Slowest relaxation of a stirred mixture of 4 species

N particles react by
A + B ⇌ A + C, k = 2 forward, 3 back
A + C ⇌ 2B, k = 3 forward, 2 back
A + D ⇌ C + D, k = 2 forward, 3 back
2B ⇌ 2D, k = 1 forward, 1 back
B + C ⇌ C + D, k = 1 forward, 1 back
at rates k·nn′/N, or k·n(n − 1)/N for like reactants. Bound the master equation's least nonzero decay rate Δ, over all compositions, as N → ∞.

All bounds are rounded outwards (lower ones down, upper ones up). The percentage width comes from the printed bounds.

Write dp/dt = −Hp/N. Detailed balance holds at A:B:C:D = 3:3:2:3, so H is similar to a sum of positive terms hᵢⱼ, one for each pair of particles. Two particles: H = [[2,−3,0,0], [−2,6,−4,0], [0,−3,6,−2], [0,0,−2,2]] on AB,AC,BB,DD; H = [[2,0,−3], [0,1,−1], [−2,−1,4]] on AD,BC,CD; and H = 0 on any other pair. So a pair term has norm at most 10.085.

Upper bounds. The fractions obey a′ = −3ac − 2ad + 2b² + 3cd, b′ = −2ab + 9ac − 6b² − bc + cd + 2d², c′ = 2ab − 6ac + 2ad + 2b² − 3cd, d′ = 2b² + bc − cd − 2d². Near an equilibrium, linear observables are eigenfunctions up to an error of order 1/√N, so each nonzero eigenvalue x of the linearized dynamics is at least Δ. Among the species present, its matrix is minus the Jacobian. For absent species it is instead minus the rate matrix of one such particle in that background, which counts as lost when a reaction leaves two of them. For example, by composition A:B:C:D,
1:0:0:0 has [[0,0,0,0], [0,2,−3,0], [0,−2,6,0], [0,0,0,2]], x(x − 2)(x² − 8x + 6) = 0, so Δ ≤ 4 − √10 ≤ 0.8378.
0:0:1:0 has [[6,0,0,0], [0,1,0,−1], [0,0,0,0], [0,−1,0,4]], x(x − 6)(x² − 5x + 3) = 0, so Δ ≤ (5 − √13)/2 ≤ 0.6973.
3:3:2:3 has [[12,−12,0,0], [−12,44,−27,−14], [0,−18,27,0], [0,−14,0,14]]/11, x(121x³ − 1067x² + 2376x − 1512) = 0, so Δ ≤ 1.168.

Lower bounds. H² sums products of pair terms that coincide (≥ 0), share one particle (T) or are disjoint (R ≥ 0). If T + tR ≥ κH for n particles and some fixed t, averaging over the n-subsets of N particles gives T + tR(n − 3)/(N − 3) ≥ κH(N − 2)/(n − 2). For large N the left side is at most H², so Δ ≥ κ/(n − 2).

Lower bounds on Δ as n grows. Knabe's version uses only the n-particle gap ε and the pair term's norm, and the other columns are κ/(n − 2):
n | largest matrix | gap ε of H ≥ | Knabe (ε − 10.085)/(n − 2) | t = 0 | t = 1 | t = 100 | seconds
3 | 18 | 0.5582 | none | fails (≈ −3.6) | fails (≈ −3.6) | fails (≈ −3.6) | 0.01
4 | 33 | 1.26 | none | fails (≈ −1.7) | fails (≈ −0.71) | 0.0160 | 0.02
5 | 54 | 1.924 | none | fails (≈ −0.52) | fails (≈ −0.13) | 0.650 | 0.03
7 | 118 | 3.269 | none | fails (≈ −0.10) | 0.192 | 0.6917 | 0.07
10 | 284 | 5.593 | none | 0.0588 | 0.396 | 0.6947 | 0.4

So 0.6947 ≤ Δ ≤ 0.6973, a width of 0.37% of the upper bound. A worst state (uncertified) at n = 10, t = 100 has mean composition ≈0:9:90:1%, against 0:0:100:0% for the best equilibrium above.